First stop band for sound in a laminate of four layers

Longitudinal waves cross an infinite laminate of period 1, obeying −(p u′)′ = λ w u with λ = (2πν)². Its layers have thicknesses d = 0.2, 0.1, 0.3 and 0.4, moduli p = 1, 10, 2 and 2, and densities w = 12, 2, 1 and 2. Bound the frequencies ν₁ and ν₂ at the edges of the first gap.

Bounds are rounded outwards (lower ones down, upper ones up). Percentages come from the printed numbers, and those after “at least” are rounded down.

The edges are the two lowest antiperiodic eigenvalues λⱼ = 1/xⱼ, and by Hadamard's theorem the period's transfer matrix has (2 + tr T)/4 = Π(1 − λxⱼ). A layer with r = d/p, m = wd and φ² = λrm multiplies (u, pu′) by [[cos φ, r sin φ/φ], [−λm sin φ/φ, cos φ]]. The running product T is a power series with exact rational coefficients, shown here cut short and rounded:

through layer | r | m | T₁₁ | T₁₂ | T₂₁ | T₂₂
1 | 0.2 | 2.4 | 1 − 0.24λ + 0.0096λ² | 0.2 − 0.016λ | −2.4λ + 0.192λ² | 1 − 0.24λ + 0.0096λ²
2 | 0.01 | 0.2 | 1 − 0.265λ + 0.011768λ² | 0.21 − 0.018603λ | −2.6λ + 0.24247λ² | 1 − 0.281λ + 0.0130535λ²
3 | 0.15 | 0.3 | 1 − 0.6775λ + 0.057110λ² | 0.36 − 0.066603λ | −2.9λ + 0.38272λ² | 1 − 0.3665λ + 0.025514λ²
4 | 0.2 | 0.8 | 1 − 1.3375λ + 0.20439λ² | 0.56 − 0.17404λ | −3.7λ + 1.1781λ² | 1 − 0.7345λ + 0.11686λ²

The full, unrounded product has
(2 + tr T)/4 ≈ 1 − 0.518 λ + 0.0803125 λ² − 0.00494905 λ³ + 0.000162614 λ⁴ − 3.31495×10⁻⁶ λ⁵ + …

The xⱼ are the Green's operator's eigenvalues, all positive, and Newton's identities give its traces sₙ = Σ xⱼⁿ:
s₁ = Σr Σm/4 = 0.56×3.7/4 = 0.518
s₂ ≈ 0.518 s₁ − 0.0803125 × 2 ≈ 0.107699
s₃ ≈ 0.518 s₂ − 0.0803125 s₁ + 0.00494905 × 3 ≈ 0.0290334
s₄ ≈ 0.518 s₃ − 0.0803125 s₂ + 0.00494905 s₁ − 0.000162614 × 4 ≈ 0.00830288
s₅ ≈ 0.518 s₄ − 0.0803125 s₃ + 0.00494905 s₂ − 0.000162614 s₁ + 3.31495×10⁻⁶ × 5 ≈ 0.00243450

Since x₁ ≤ s₁, ν₁ ≥ 0.221 (Lyapunov, Krein). The ratio sₙ/sₙ₋₁ bounds x₁ from below, being a weighted mean of the xⱼ. Likewise the roots of (s₃ − xs₂)(s₅ − xs₄) = (s₄ − xs₃)² are Ritz values, and bound x₁ and x₂ from below. From these s₂ to s₅, x² − 0.41215x + 0.034014 ≈ 0, so x₁ ≥ 0.29801 and x₂ ≥ 0.114. Each leaves less of s₅ for the other: x₁⁵ + x₂⁵ ≤ s₅, with x₂ ≤ x₁, gives x₁ ≤ 0.29964 and x₂ ≤ 0.154. The exact traces confirm all four. Without rounding, in terms of ν = 1/(2π√x), and ending at other traces, against a true gap of about 0.1491 (uncertified, from the roots of 2 + tr T):

last trace | ν₁ | ν₂ | share of the gap proved
1 | ≥ 0.221 | ≥ 0.312 | none
2 | [0.277, 0.350] | ≥ 0.330 | none
3 | [0.287, 0.307] | ≥ 0.346 | 26.2%
4 | [0.2897, 0.2957] | [0.367, 0.702] | 47.8%
5 | [0.29075, 0.29155] | [0.406, 0.472] | 76.8%
6 | [0.290962, 0.291028] | [0.431, 0.445] | 93.9%
7 | [0.2909813, 0.2909864] | [0.4384, 0.4409] | 98.9%
8 | [0.2909828, 0.2909833] | [0.43979, 0.44023] | 99.8%
9 | [0.2909829, 0.2909830] | [0.440030, 0.440109] | 99.96%

Nine traces take 56 ms and forbid 0.2909830 < ν < 0.440030, a band 41% as wide as its central frequency. By their upper bounds, the two edges supply at least 57% and 25% of s₁, and 92% and 7.7% of s₃. The travel time is Σ√(rm) ≈ 0.693 + 0.0447 + 0.212 + 0.400, so Bragg's condition gives ν ≈ 0.370, inside the gap.